Is there a complete gap above band 1 of an oblique lattice with plane group p1?

An atom in the infinite continuum has H = −∇² + V with

V = 0.6 sin x − cos y + 0.8 cos(x − y).

The coordinates are the phases bᵢ·r of the cell's reciprocal basis, so ∇² = ∂x² + 0.5∂x∂y + 1.25∂y², with energies in units of ħ²b₁²/2m. Reciprocal vectors G = (h, j) have integer entries, and |G|² = h² + 0.5hj + 1.25j². Bound Δ = min E₂(k) − max E₁(k), over the whole Brillouin zone of the primitive cell. Γ is the point k = 0.

Bounds are rounded outwards (lower ones down, upper ones up), and squared distances are rounded up. Percentages and bounds on Δ come from the printed numbers, unless marked “before rounding” or “by slope”.

Term by term V ≥ −(0.6×1 + 1×1 + 0.8×1) = −2.4, and subdividing the cell proves V ≥ v = −2.1. Treated as separate oscillators (uncertified), the wells give Δ ≈ 1.3.

well at (in units of π) | per primitive cell | V | curvatures κ | quanta √(2κ) | lowest level
(1.28, 0.12) | 1 | −2.09 | 0.824, 2.03 | 1.28, 2.01 | −0.45

Symmetry and time reversal leave 1/2 of the zone, a polygon with corners (5/38, −10/19), (−5/38, 10/19), (23/38, −8/19), (15/38, 8/19) and (15/38, −11/19), where |k|² ≤ 35/76. Plane waves up to a cutoff give upper bounds. On the rest H(k) ≥ d(G) = (|G| − |k|max)² − 2.1. If every d exceeds 0.5, subtracting Σ V|G⟩⟨G|V/(d − 0.5) over them (Schur) gives a lower matrix, whose levels below 0.5 are lower bounds at every k. Where a coarse search puts the edges, the two matrices give:

G² up to | waves | least d | E₁ at (1/2, −1/2) | E₂ at (1/2, 0)
4 | 11 | (√4.25 − 0.679)² − 2.1 ≈ −0.2 | ≤ −0.502, no lower bound | ≤ 0.155, no lower bound
7 | 23 | (√8.75 − 0.679)² − 2.1 ≈ 3.1 | [−0.6138, −0.6087] | [0.1055, 0.1095]
17 | 51 | (√18.25 − 0.679)² − 2.1 ≈ 10.8 | [−0.611420, −0.611406] | [0.107643, 0.107646]

With 51 waves, the symmetry points and corners show that Δ ≤ 0.108 + 0.612 = 0.72:

k | levels for V = 0 | E₁ | E₂
Γ | 0, 1 (×2) | [−0.676, −0.675] | [0.448, 0.449]
(1/2, 0) | 1/4 (×2) | [−0.635, −0.634] | [0.107, 0.108]
(0, 1/2) | 5/16 (×2) | [−0.639, −0.638] | [0.318, 0.319]
(1/2, −1/2) | 7/16 (×2) | [−0.612, −0.611] | [0.211, 0.212]
(5/38, −10/19) | 0.33 (×2) | [−0.634, −0.633] | [0.300, 0.301]
(23/38, −8/19) | 0.46 (×3) | [−0.615, −0.614] | [0.204, 0.205]

In between, use that H(k) − |k|² is affine in k. Cut the domain into six cells and freeze the lowest state of each centre. Its energy is at least E₁ and convex in k, so the corners prove E₁ ≤ −0.402:

corners | top Ritz value there
(0, 0), (−5/38, 10/19), (15/38, 8/19) | −0.538, −0.558, −0.490
(5/38, −10/19), (0, 0), (5/19, −1/19) | −0.490, −0.635, −0.614
(5/38, −10/19), (23/38, −8/19), (5/19, −1/19) | −0.524, −0.523, −0.566
(5/38, −10/19), (23/38, −8/19), (15/38, −11/19) | −0.567, −0.531, −0.607
(5/19, −1/19), (0, 0), (15/38, 8/19) | −0.626, −0.609, −0.439
(5/19, −1/19), (23/38, −8/19), (15/38, 8/19) | −0.619, −0.426, −0.402

For E₂, cut the domain afresh, and in each cell add to the lower matrix a large multiple of the projector on the centre's lowest state. That has rank one, so the least eigenvalue μ is still at most E₂. For any point c, μ − |k − c|² is concave in k, so its least value at the corners bounds the whole cell. With rounded entries this gives E₂ ≥ −0.033:

corners | μ there | c | squared distance to c | least difference
(0, 0), (−5/38, 10/19), (15/38, 8/19) | 0.395, 0.295, 0.109 | (0.32, 0.34) | 0.302, 0.206, 0.017 | 0.089
(5/38, −10/19), (0, 0), (5/19, −1/19) | 0.230, 0.448, 0.209 | (0.2, −0.27) | 0.096, 0.105, 0.070 | 0.134
(5/38, −10/19), (23/38, −8/19), (5/19, −1/19) | 0.220, 0.132, 0.228 | (0.41, −0.38) | 0.125, 0.037, 0.132 | 0.095
(5/38, −10/19), (23/38, −8/19), (15/38, −11/19) | 0.254, 0.141, 0.204 | (0.47, −0.45) | 0.135, 0.022, 0.032 | 0.119
(5/19, −1/19), (0, 0), (15/38, 8/19) | 0.228, 0.394, 0.117 | (0.35, 0.26) | 0.144, 0.253, 0.039 | 0.078
(5/19, −1/19), (23/38, −8/19), (15/38, 8/19) | 0.195, 0.184, 0.178 | (0.5, 0) | 0.066, 0.211, 0.211 | −0.033

Conversely, E₁ ≥ −0.611420 at (1/2, −1/2) and E₂ ≤ 0.107646 at (1/2, 0), so Δ ≤ 0.719066. The slack is the distance to that, as a share of its size. Now bisect the worst cell repeatedly, each half keeping its parent's bound if that is better. Here the corner values and distances aren't rounded. For comparison, the last column uses only that √(E + 2.1) has slope at most 1 in k, with at least as many cells.

cells | max E₁ ≤ | min E₂ ≥ | Δ ≥ | slack | time | Δ ≥, by slope
3 + 3 | −0.166 | −0.236 | −0.070 | 110% | 23 ms | −3.133
6 + 6 | −0.402 | −0.030 | 0.372 | 48% | 61 ms | −1.861
24 + 24 | −0.566 | 0.102 | 0.668 | 7.1% | 0.3 s | −0.304
100 + 100 | −0.61054 | 0.10764 | 0.71818 | 0.12% | 0.9 s | 0.295
400 + 100 | −0.611406 | 0.107643 | 0.719049 | 0.0024% | 1.9 s | 0.561

So 0.719049 ≤ Δ ≤ 0.719066, and the gap is complete. Before rounding, the cutoff's uncertainty in the two levels behind the upper bound makes up nearly all of this interval. Discarding the cells whose bounds rule them out puts the maximum within 0.048 of (1/2, −1/2) and the minimum within 0.0023 of (1/2, 0), up to symmetry, so the gap is indirect. The oscillator estimate is about 1.8 times the gap.

The same proof at other depths gives:

V scaled by | max E₁ | min E₂ | Δ
0.25 | [0.259, 0.262] | [0.286, 0.287] | [0.024, 0.028]
0.5 | [0.000, 0.002] | [0.263, 0.266] | [0.261, 0.266]
0.75 | [−0.294, −0.292] | [0.202, 0.205] | [0.494, 0.499]
1 | [−0.611420, −0.611406] | [0.107643, 0.107646] | [0.719049, 0.719066]